Temple and Schur bounds for Cu₃Ni as a centred triangle

Site 1 is Ni²⁺ (s = 1); sites 2, 3, 4 are Cu²⁺ (s = 1/2). H = Σ J Sᵢ·Sⱼ over 6 bonds (model values, cm⁻¹):
J = 35 on 3–4
J = 30 on 2–3, 2–4
J = 24 on 1–3
J = 20 on 1–2, 1–4
Bound E(S), the lowest energy of total spin S, and find the ground state's spin.

Bounds are rounded outwards (lower ones down, upper ones up), and the squared elements w and the terms of Schur's sum are rounded up. Errors and differences come from the printed numbers.

With S(…) summing spins, H is H₀ = 35 S₃·S₄ + 30 S₂·S(3,4) + 20 S₁·S(2,3,4) plus V = 4 S₁·S₃. If S(3,4) and S(2,3,4) have spins a and b, H₀ has Kambe's levels ε = 2.5 a(a+1) + 5 b(b+1) + 10 S(S+1) − 57.5. Also 4 S₁·S₃ ≥ −4×(1/2)×(1 + 1) = −4.

By Weyl, a sector's nth level is at least its nth ε − 4; ρ is this bound for n = 2. Its first Kambe state has ⟨H⟩ = η ≥ E, where each bond of V adds J × projection factors × the dot product of the groups it joins. V's squared elements w to other states follow from 6j symbols, and only nonzero ones are listed. Temple gives E ≥ η − Σw/(ρ − η) if η < ρ. The Schur complement gives E ≥ L if L < ρ and Σ w/(ε − 4 − L) ≤ η − L.

S = 1/2, 3 multiplets: (a, b) = (0, 1/2) at ε = −46.25, (1, 1/2) at −41.25, (1, 3/2) at −26.25.
  η = −46.25 + 0 = −46.25, and ρ = −45.25.
  To (1, 1/2) at −41.25: w = 4²×1/3 < 5.334
  To (1, 3/2) at −26.25: w = 4²×1/6 < 2.667
  Temple: E ≥ −46.25 − 8.001/1 ≥ −54.26, worse than Weyl's −50.25.
  Schur: L = −48.21 works, as 5.334/2.96 + 2.667/17.96 ≤ 1.803 + 0.149 = 1.952 ≤ 1.96.

S = 3/2, 3 multiplets: (a, b) = (0, 1/2) at ε = −16.25, (1, 1/2) at −11.25, (1, 3/2) at 3.75.
  η = −16.25 + 0 = −16.25, and ρ = −15.25.
  To (1, 1/2) at −11.25: w = 4²×1/12 < 1.334
  To (1, 3/2) at 3.75: w = 4²×5/12 < 6.667
  Temple: E ≥ −16.25 − 8.001/1 ≥ −24.26, worse than Weyl's −20.25.
  Schur: L = −17.3 works, as 1.334/2.05 + 6.667/17.05 ≤ 0.651 + 0.392 = 1.043 ≤ 1.05.

Diagonalization certifies −47.7164 ≤ E(1/2) ≤ −47.7163. Errors from that upper end, relative to η − E ≈ −46.25 + 47.7163 = 1.4663, with Schur and Ritz keeping the lowest Kambe states exactly:
  Weyl: ≥ −50.25 (173%)
  Temple: ≥ −54.26 (446%)
  1 state: ≥ −48.21 (34%), ≤ −46.25 (100%)
  2 states: ≥ −47.7182 (0.13%), ≤ −47.670 (3.2%)

For other spins Weyl gives E(5/2) ≥ 49.75 from (1, 3/2). So S = 1/2 is lowest, by between −17.3 + 47.7163 = 30.4163 and −16.25 + 47.7164 = 31.4664 cm⁻¹.